A particle in a convex octagon

The vertices are A(4, 0), B(6, 1), C(9, 3), D(9, 5), E(4, 7), F(1, 7), G(0, 3) and H(0, 1). Bound the lowest eigenvalue λ of the continuum −∇² with hard walls.

Bounds are rounded outwards (lower ones down, upper ones up), and mean energies are rounded up. Gaps and errors come from the printed bounds.

Each side has a linear function d that vanishes on it, and a point's distance from it is d/|∇d|.

side | function | length | value at (4, 4) | length/distance
AB | d₁ = 2y + 4 − x | √5 | 8 | 5/8
BC | d₂ = 3y + 9 − 2x | √13 | 13 | 1
CD | d₃ = 9 − x | 2 | 5 | 2/5
DE | d₄ = 43 − 2x − 5y | √29 | 15 | 29/15
EF | d₅ = 7 − y | 3 | 3 | 1
FG | d₆ = 4x + 3 − y | √17 | 15 | 17/15
GH | d₇ = x | 2 | 4 | 1/2
HA | d₈ = x + 4y − 4 | √17 | 16 | 17/16

The area is S = 47, the perimeter P = 26.473, and the last column adds up to Q = 7.6542. As 17d₄ + 3d₆ + 22d₈ = 652, the inradius is R ≤ 652/(17√29 + 3√17 + 22√17) ≤ 3.351. With j = 2.4048255… the first zero of J₀, the classical inequalities for convex regions give:

name | inequality | bound
Hersch | λ ≥ (π/2R)² | 0.2197
Makai | λ ≥ (πP/4S)² | 0.1956
Faber–Krahn | λ ≥ πj²/S | 0.3865
Pólya–Szegő | λ ≤ j²Q/2S | 0.4710
Pólya | λ ≤ (πP/2S)² | 0.7828

Next, |∇ψ|² = (1/10)(∂xψ + 3∂yψ)² + (1/10)(3∂xψ − ∂yψ)². The longest chords in these directions are (28/13)×(1, 3) (between E and (24/13, 7/13)) and (36/13)×(3, −1) (between C and (9/13, 75/13)). On a chord t×v, the squared derivative along v costs at least π²/t², so λ ≥ π²(169/7840 + 169/12960) ≥ 0.3414.

Barta's bound is the infimum of −∇²φ/φ for a positive φ. With φ = d₁^0.2 d₂^0.4 d₃^0.8 d₄^0.6 d₅^0.4 d₆^0.9 d₇^0.1 d₈^0.7 that ratio is

0.8/d₁² + 3.12/d₂² + 0.16/d₃² + 6.96/d₄² + 0.24/d₅² + 1.53/d₆² + 0.09/d₇² + 3.57/d₈² − 1.28/(d₁d₂) − 0.32/(d₁d₃) + 1.92/(d₁d₄) + 0.32/(d₁d₅) + 2.16/(d₁d₆) + 0.04/(d₁d₇) − 1.96/(d₁d₈) − 1.28/(d₂d₃) + 5.28/(d₂d₄) + 0.96/(d₂d₅) + 7.92/(d₂d₆) + 0.16/(d₂d₇) − 5.6/(d₂d₈) − 1.92/(d₃d₄) + 5.76/(d₃d₆) + 0.16/(d₃d₇) + 1.12/(d₃d₈) − 2.4/(d₄d₅) + 3.24/(d₄d₆) + 0.24/(d₄d₇) + 18.48/(d₄d₈) − 0.72/(d₅d₆) + 2.24/(d₅d₈) − 0.72/(d₆d₇) − 0.14/(d₇d₈).

Exact Bernstein coefficients on 23 triangles show it to be at least 0.31. At (4.2, 3.5), where d = (6.8, 11.1, 4.8, 17.1, 3.5, 16.3, 4.2, 14.2), it is 0.3106. This bound is below Faber–Krahn's.

Crouzeix–Raviart elements prove λ₂ ≥ 0.921, so Temple's bound is mean − variance/(0.921 − mean). The trial states are d₁d₂d₃d₄d₅d₆d₇d₈ times a polynomial. The mean energy and variance below belong to the polynomial that is best for Temple, and Rayleigh's upper bound has its own.

degree | terms | mean | variance | Temple | Rayleigh | gap/Rayleigh | time
0 | 1 | 0.4929 | 0.2083 | 0.0063 | 0.4929 | 99% | 8 ms
1 | 3 | 0.4881 | 0.20475 | 0.0151 | 0.4867 | 97% | 10 ms
2 | 6 | 0.4683 | 0.19286 | 0.0422 | 0.4500 | 91% | 10 ms
4 | 15 | 0.4660 | 0.16425 | 0.1050 | 0.4356 | 76% | 20 ms
6 | 28 | 0.4628 | 0.14647 | 0.1431 | 0.4300 | 67% | 40 ms
8 | 45 | 0.4613 | 0.13086 | 0.1766 | 0.4274 | 59% | 60 ms

Lehmann–Goerisch with 1151 quintic finite-element functions gives 0.4245993 ≤ λ ≤ 0.4245995. Measured from the latter, Temple's error at degree 8 is about 89 times Rayleigh's. At B, with 172.9°, ψ grows as r^1.04, but these polynomials as r².